Exact dimer ground states of a spin-½ chain with two dimers per cell

Each cell n ∈ ℤ has spins aₙ, bₙ, cₙ and dₙ of length ½ (ħ = 1), in that order. With Tₙ = aₙ + bₙ and Uₙ = cₙ + dₙ,

H = D + λV, D = Σₙ [0.5 Tₙ² + 0.5 Uₙ²], V = Σₙ [cₙ·Tₙ₊₁ + dₙ·Tₙ₊₁ + 2 dₙ·Uₙ₊₁].

Singlets on these dimers have energy 0. Bracket the range −λ₋ ≤ λ ≤ λ₊ in which no state is lower.

If C is a spin, or a sum of spins, outside a dimer of total spin T, and has length at most ℓ, then −r T²/2 ≤ C·T ≤ ℓ T²/2, with r = 1 for ℓ = ½ and ℓ + 1 otherwise, the triplet being the worst case. H ≥ 0 as long as each dimer's term in D pays for its terms in λV.

For λ > 0, the terms of V, grouped by dimer, obey (cₙ₋₁ + dₙ₋₁)·Tₙ ≥ −2 Tₙ²/2 and 2 dₙ₋₁·Uₙ ≥ −2 Uₙ²/2, so λ₊ ≥ 1/2.

Any state with ⟨λV⟩ < 0 wins once |λ| > ⟨D⟩/|⟨V⟩|. As a product state that repeats every cell, couple a₁ with b₁ to a singlet, so that ⟨a₁·b₁⟩ = −3/4; likewise d₁ with c₂. Per cell this has ⟨D⟩ = 3/4 and ⟨V⟩ = −3/2, so λ₊ ≤ 1/2. So λ₊ = 1/2 exactly.

For λ < 0, the terms of −V, grouped by dimer, obey −(cₙ₋₁ + dₙ₋₁)·Tₙ ≥ −Tₙ²/2 and −2 dₙ₋₁·Uₙ ≥ −Uₙ²/2, so λ₋ ≥ 1.

As a product state that repeats every cell, point a₁, b₁, c₁, d₁ up. Per cell this has ⟨D⟩ = 2 and ⟨V⟩ = 2, so λ₋ ≤ 1. So λ₋ = 1 exactly.